66 electrons with spin and two valleys in a two-dimensional parabolic dot

N = 66 electrons with spin and two valleys have H = Σ½(pᵢ² + rᵢ²) + ΣV(rᵢⱼ) on ℝ², in oscillator units, with V = 0.25/r for each of 2145 pair distances r. E is the ground-state energy.

Bounds are rounded outwards (lower ones down, upper ones up). Gaps come from the printed numbers.

Filling shells gives 4 × 1 + 8 × 2 + 12 × 3 + 16 × 4 + 20 × 5 + 6 × 6 = 256 for V = 0, of which 255 is internal. Keeping fractions x of the internal kinetic energy and y of the trap leaves 255√(xy).

Tangent: convexity in r² gives 1/r ≥ 3/(2 × 3.3) − r²/(2 × 3.3³). Over 2145 pairs that uses 66 × 0.25/3.3³ = 0.45914 of the trap, so E ≥ 1 + 255√0.54086 + 804.375/3.3, at least 432.28.

Pairs: give them 0.05 of the kinetic energy and 0.5 of the trap, as 0.1p²/66 + 0.5r²/132 + 0.25/r each. Its levels are certified to be at least 0.1210 if even and 0.1212 if odd, and the Young diagram [4¹⁶,2] allows the most even pairs, (2145 − 415)/2 = 865. So E ≥ 1 + 255√(0.95 × 0.5) + 865 × 0.1210 + 1280 × 0.1212 ≥ 436.54. Giving them everything, as Hall and Post do, yields 378.91.

Onsager: centre a countercharge 66 on the centre of mass, ρ = 0, with surface density ∝ √(4.15² − ρ²). In the plane its potential is at least 49.5π(1 − ρ²/34.445)/4.15, and its self-energy is 1306.8π/4.15. Spreading each electron on a sphere of radius 4.15/√198 costs at most √198/4.15. As field energy is positive, ΣV + 0.54394 × ½Σρᵢ² ≥ 0.25 × (1483.892 − 223.784) up to rounding, so E ≥ 1 + 255√0.45606 + 315.027, at least 488.23.

From above, average the C(24, 6) determinants of least quanta at internal frequency Ω. By relative quanta q, with 1/r in units of √(πΩ/2):
q | pairs | ⟨1/r⟩ | product
0 | 218.219 | 1 | 218.219
1 | 467.392 | 1/2 | 233.696
2 | 291.454 | 1/2 | 145.727
3 | 433.502 | 3/8 | 162.563
4 | 214.384 | 3/8 | 80.394
5 | 265.114 | 5/16 | 82.848
6 | 107.650 | 5/16 | 33.641
7 | 103.502 | 35/128 | 28.301
8 | 29.258 | 35/128 | 8.000
9 | 13.642 | 63/256 | 3.357
10 | 0.883 | 63/256 | 0.217
The sum is 996.963, so the energy is 1 + 127.5(Ω + 1/Ω) + 312.377√Ω, and Ω = 0.63 gives E ≤ 531.65.

Relative to the shift 531.65 − 256, the gaps are 36% for the tangent, 35% for pairs and 16% for Onsager, so 488.23 ≤ E ≤ 531.65.

For other N:
N | free | tangent point | tangent bound | radius | Onsager | Ω | upper
33 | 92 | 2.7 | 143.68 | 3.45 | 154.80 | 0.67 | 173.07
65 | 250 | 3.25 | 421.69 | 4.1 | 475.86 | 0.63 | 518.44
67 | 262 | 3.3 | 442.95 | 4.15 | 500.73 | 0.63 | 544.96
132 | 720 | 4 | 1311.96 | 5 | 1543.32 | 0.58 | 1644.92